Density-matrix bounds for formamidine (H₂NCHNH) as the C–N2 bond stretches, (8e, 7o)

The model geometry is C1, with these bond lengths in Å: C–N1 1.36; C–N2 1.26; N1–H1 1.01; N1–H2 1.00; C–H3 1.09; N2–H4 1.02. Angles: N2–C–N1 128°, H3–C–N1 114°, H1–N1–C 119°, H2–N1–C 121°, H4–N2–C 114°. Dihedrals: N2–C–N1–H1 −8°, H2–N1–C–N2 −172°, H4–N2–C–N1 2°, H3–C–N1–H1 174°. From there C–N2 is set to r = 1.1, 1.26, 1.5, 1.8, 2.1, 2.5 and 3.2 Å, the pieces moving rigidly. At each point H is the Coulomb Hamiltonian of 8 electrons in the 7 natural orbitals of a singlet CASSCF/cc-pVDZ solution, with 8 inner orbitals kept full. This finite model is defined by its integrals in double precision, and its lower bounds say nothing about the continuum.

Orbitals at 1.26 Å (main atomic weights):
1: π(C–N1); N1 2p 86%, C 2p 12%
2: σ(N1–H2); N1 2p 35%, H2 1s 26%, N2 2p 12%
3: σ(C–N2); N2 2p 41%, C 2p 21%, N1 2p 13%
4: π(C–N2); N2 2p 63%, C 2p 32%
5: π*(C–N); C 2p 54%, N2 2p 37%
6: σ*(C–N2); N2 2p 23%, C 2s 19%, C 2p 18%
7: σ*(N1–H2); H2 1s 42%, N1 2p 22%, N1 2s 8%

E(r) is H's lowest singlet eigenvalue, in millihartree (mEh) from −149.090 hartree. The correlation energy will mean its depth below the restricted Hartree–Fock solution of H that is reached from Φ, the closed-shell determinant of these orbitals with most weight in that state. How do the lower bounds hold up along this path, and do MP2 or coupled cluster fall below them?

Energy bounds are rounded outwards (lower ones down, upper ones up), and MP2, CCSD and CCSD(T) energies towards E. The bounds' gaps, and the percentages that follow, come from the printed numbers.

⟨H⟩ is linear in the one- and two-electron density matrices (the moments), so its minimum under conditions that every state obeys is a lower bound, here certified in interval arithmetic. The minimizing moments are called the optimum. With annihilators a, occupations n = a†a and their total N, ⟨B†B⟩ ≥ 0 for any linear combination B of monomials aa (D), a†a† (Q) or a†a (G). For aaa (T1) or a†aa (T2), the three-electron terms cancel in ⟨B†B + BB†⟩ ≥ 0. The moments are spin-invariant, and obey the sum rules ⟨X(N − 8)⟩ = ⟨XS_z⟩ = 0 for X = 1 or a†a.

Full CI gives the trial state Ψ, which is numerically exact, so the gaps below are the lower bounds' own slack.
r | natural occupations | weight of Φ | correlation energy | E ≤
1.1 Å | 2.00 1.99 1.98 1.96 0.04 0.02 0.01 | 0.97 | 64.7 | −13.410
1.26 Å | 2.00 1.98 1.98 1.94 0.06 0.02 0.02 | 0.95 | 78.3 | −78.196
1.5 Å | 2.00 1.98 1.96 1.90 0.10 0.04 0.02 | 0.92 | 102 | −43.167
1.8 Å | 1.99 1.98 1.91 1.83 0.18 0.09 0.02 | 0.87 | 125 | 43.331
2.1 Å | 1.99 1.98 1.80 1.71 0.30 0.20 0.02 | 0.77 | 117 | 110.54
2.5 Å | 2.00 1.98 1.52 1.35 0.64 0.49 0.02 | 0.51 | 97.1 | 154.758
3.2 Å | 2.00 1.98 1.16 1.05 0.95 0.84 0.02 | 0.25 | 97.6 | 167.183

Lower bounds, with each gap as a share of the correlation energy:
r | DQ | DQG | DQG+T1 | DQG+T1+T2
1.1 Å | −128.8 (178%) | −16.36 (4.6%) | −14.097 (1.1%) | −13.445 (0.054%)
1.26 Å | −237.9 (204%) | −82.20 (5.1%) | −79.245 (1.3%) | −78.290 (0.12%)
1.5 Å | −319 (270%) | −49.68 (6.4%) | −45.28 (2.1%) | −43.545 (0.37%)
1.8 Å | −415 (367%) | 31.82 (9.2%) | 39.06 (3.4%) | 42.114 (0.97%)
2.1 Å | −488 (512%) | 94.63 (14%) | 104.45 (5.2%) | 108.25 (2.0%)
2.5 Å | −552 (728%) | 139.68 (16%) | 150.32 (4.6%) | 152.947 (1.9%)
3.2 Å | −612 (798%) | 159.03 (8.4%) | 165.829 (1.4%) | 166.782 (0.41%)
mean seconds | 0.3 | 0.4 | 0.8 | 6.7

Next is the DQG optimum, uncertified. An eigenvalue is the least value of a condition's mean square over B with coefficients of norm 1 (– if above −10⁻⁵).
r | DQG gap | largest difference from Ψ's occupations | T1 eigenvalue | T2 eigenvalue | gap closed by T1
1.1 Å | 2.95 | 0.0038 | −0.0019 | −0.0029 | 77%
1.26 Å | 4.004 | 0.0065 | −0.0036 | −0.0046 | 74%
1.5 Å | 6.513 | 0.012 | −0.0075 | −0.0093 | 68%
1.8 Å | 11.511 | 0.016 | −0.016 | −0.022 | 63%
2.1 Å | 15.91 | 0.019 | −0.028 | −0.048 | 62%
2.5 Å | 15.078 | 0.097 | −0.067 | −0.10 | 71%
3.2 Å | 8.153 | 0.11 | −0.10 | −0.16 | 83%

At 1.26 Å, Ψ has the leading weights |2222000⟩ 0.954, |2220200⟩ 0.022, |2211110⟩ 0.0058 (digits are occupations of that point's natural orbitals, in order). The DQG optimum violates T1, for example on orbitals 2 [σ(N1–H2)], 3 [σ(C–N2)] and 7 [σ*(N1–H2)]. For B = a₇↑a₃↑a₂↑ (braces are anticommutators), {B†, B} = n₂↑n₃↑n₇↑ + (1−n₂↑)(1−n₃↑)(1−n₇↑) = 1 − n₂↑ − n₃↑ − n₇↑ + n₂↑n₃↑ + n₂↑n₇↑ + n₃↑n₇↑ has the mean 0.0003 in Ψ, but −0.0009 in that optimum. Alone, this inequality gives E ≥ −82.12, closing 2.0% of the gap.

That optimum also violates T2, for example on orbitals 5 [π*(C–N)], 6 [σ*(C–N2)] and 7 [σ*(N1–H2)]. Take B₁ = a†₇↓a₆↑a₅↑, B₂ = a†₆↓a₇↑a₅↑ and B₃ = a†₇↓a₇↑a₅↑.
rounded mean of | Ψ | DQG
{B₁†, B₁} = n₅↑n₆↑(1−n₇↓) + (1−n₅↑)(1−n₆↑)n₇↓ = n₇↓ + n₅↑n₆↑ − n₅↑n₇↓ − n₆↑n₇↓ | 0.0063 | 0.0033
{B₂†, B₂} = n₅↑(1−n₆↓)n₇↑ + (1−n₅↑)n₆↓(1−n₇↑) | 0.0045 | 0.0025
{B₃†, B₃} = n₅↑n₇↑(1−n₇↓) + (1−n₅↑)(1−n₇↑)n₇↓ | 0.0028 | 0.0015
{B₁†, B₂} = −[n₅↑ + (1−n₅↑)]a†₆↑a†₆↓a₇↓a₇↑ = −a†₆↑a†₆↓a₇↓a₇↑ | −0.0022 | −0.0026
{B₁†, B₃} = [n₅↑(1−n₇↓) − (1−n₅↑)n₇↓]a†₆↑a₇↑ = (n₅↑ − n₇↓)a†₆↑a₇↑ | −0.0027 | −0.0013
{B₂†, B₃} = −[n₅↑n₇↑ − (1−n₅↑)(1−n₇↑)]a†₇↓a₆↓ = (1 − n₅↑ − n₇↑)a†₇↓a₆↓ | −0.0009 | −0.0015
For B = B₁ + B₂ + B₃, the last column gives ⟨B†B + BB†⟩ = 0.0033 + 0.0025 + 0.0015 − 2×0.0026 − 2×0.0013 − 2×0.0015 = −0.0035, against 0.0020 in Ψ. Alone, this 3×3 block gives E ≥ −82.14, closing 1.5% of the gap.

At 2.1 Å, where the DQG gap is largest in mEh, Ψ has the leading weights |2222000⟩ 0.769, |2220200⟩ 0.082, |2211110⟩ 0.067. The DQG optimum violates T1, for example on orbitals 3 [σ(C–N2)], 4 [π(C–N2)], 5 [π*(C–N)] and 6 [σ*(C–N2)]. Take B₁ = a₅↓a₄↑a₃↑ and B₂ = a₆↑a₃↓a₃↑.
rounded mean of | Ψ | DQG
{B₁†, B₁} = n₃↑n₄↑n₅↓ + (1−n₃↑)(1−n₄↑)(1−n₅↓) = 1 − n₃↑ − n₄↑ − n₅↓ + n₃↑n₄↑ + n₃↑n₅↓ + n₄↑n₅↓ | 0.008 | 0.002
{B₂†, B₂} = n₃↑n₃↓n₆↑ + (1−n₃↑)(1−n₃↓)(1−n₆↑) | 0.005 | 0.000
{B₁†, B₂} = [n₃↑ + (1−n₃↑)]a†₄↑a†₅↓a₆↑a₃↓ = a†₄↑a†₅↓a₆↑a₃↓ | 0.004 | 0.013
In the last column B₂ has a mean square of about zero, which by Cauchy–Schwarz leaves no room for such a cross term. For B = B₁ − B₂, ⟨B†B + BB†⟩ = 0.002 + 0.000 − 2×0.013 = −0.024, against 0.005 in Ψ. Alone, this 2×2 block gives E ≥ 95.71, closing 6.8% of the gap.

That optimum also violates T2, for example on orbitals 3 [σ(C–N2)], 4 [π(C–N2)], 5 [π*(C–N)] and 6 [σ*(C–N2)]. Take B₁ = a†₃↓a₅↑a₄↑ and B₂ = a†₅↓a₆↑a₅↑.
rounded mean of | Ψ | DQG
{B₁†, B₁} = (1−n₃↓)n₄↑n₅↑ + n₃↓(1−n₄↑)(1−n₅↑) = n₃↓ − n₃↓n₄↑ − n₃↓n₅↑ + n₄↑n₅↑ | 0.005 | 0.003
{B₂†, B₂} = n₅↑(1−n₅↓)n₆↑ + (1−n₅↑)n₅↓(1−n₆↑) | 0.006 | −0.001
{B₁†, B₂} = −[n₅↑ + (1−n₅↑)]a†₄↑a†₅↓a₆↑a₃↓ = −a†₄↑a†₅↓a₆↑a₃↓ | −0.004 | −0.013
The last column's −0.001 for B₂ is already impossible, and the cross term makes it worse. For B = B₁ + B₂, ⟨B†B + BB†⟩ = 0.003 − 0.001 − 2×0.013 = −0.024, against 0.003 in Ψ. Alone, this 2×2 block gives E ≥ 95.62, closing 6.2% of the gap.

At 3.2 Å, Ψ has the leading weights |2222000⟩ 0.249, |2211110⟩ 0.235, |2220200⟩ 0.206. The DQG optimum violates T1, for example on orbitals 3 [σ(C–N2)], 4 [π(C–N2)], 5 [π*(C–N2)] and 6 [σ*(C–N2)]. Take B₁ = a₅↓a₄↑a₃↑ and B₂ = a₆↓a₆↑a₃↑.
rounded mean of | Ψ | DQG
{B₁†, B₁} = n₃↑n₄↑n₅↓ + (1−n₃↑)(1−n₄↑)(1−n₅↓) = 1 − n₃↑ − n₄↑ − n₅↓ + n₃↑n₄↑ + n₃↑n₅↓ + n₄↑n₅↓ | 0.036 | 0.005
{B₂†, B₂} = n₃↑n₆↑n₆↓ + (1−n₃↑)(1−n₆↑)(1−n₆↓) | 0.000 | −0.004
{B₁†, B₂} = [n₃↑ + (1−n₃↑)]a†₄↑a†₅↓a₆↓a₆↑ = a†₄↑a†₅↓a₆↓a₆↑ | 0.000 | 0.052
The last column's −0.004 for B₂ is already impossible, and the cross term makes it worse. For B = B₁ − B₂, ⟨B†B + BB†⟩ = 0.005 − 0.004 − 2×0.052 = −0.103, against 0.036 in Ψ. Alone, this 2×2 block, the better of two tried, gives E ≥ 159.55, closing 6.4% of the gap.

MP2, CCSD (iterated from the CISD amplitudes) and CCSD(T) are floating-point values for the same H, on the restricted Hartree–Fock solution that Φ relaxes to. A – means that the method was not run, the reference being too poor, or did not converge.
r | HOMO–LUMO gap (hartree) | MP2 | CCSD | CCSD(T)
1.1 Å | 0.85 | 1.5 | −13.244 | −13.334
1.26 Å | 0.71 | −60.5 | −77.78 | −78.000
1.5 Å | 0.56 | −21.0 | −41.58 | −42.47
1.8 Å | 0.46 | 86.7 | 49.7 | 44.57
2.1 Å | 0.45 | 186.0 | 121.0 | 113.2
2.5 Å | 0.50 | 226.3 | – | –
3.2 Å | 0.45 | 242.9 | – | –
All the values shown lie above the upper bounds, and so above E.

One point's lower bound and another's upper bound enclose E(3.2 Å) − E(1.26 Å), which the trial energies put at 245.379.
conditions | at least | at most | width over that
DQG | 159.03 − (−78.196) = 237.226 | 167.183 − (−82.20) = 249.383 | 5.0%
DQG+T1 | 165.829 − (−78.196) = 244.025 | 167.183 − (−79.245) = 246.428 | 0.98%
DQG+T1+T2 | 166.782 − (−78.196) = 244.978 | 167.183 − (−78.290) = 245.473 | 0.20%
DQG proves that 1.26 Å is the lowest of these points in this orbital space, whereas DQ cannot rule out 1.1 Å, 1.5 Å, 1.8 Å, 2.1 Å, 2.5 Å or 3.2 Å.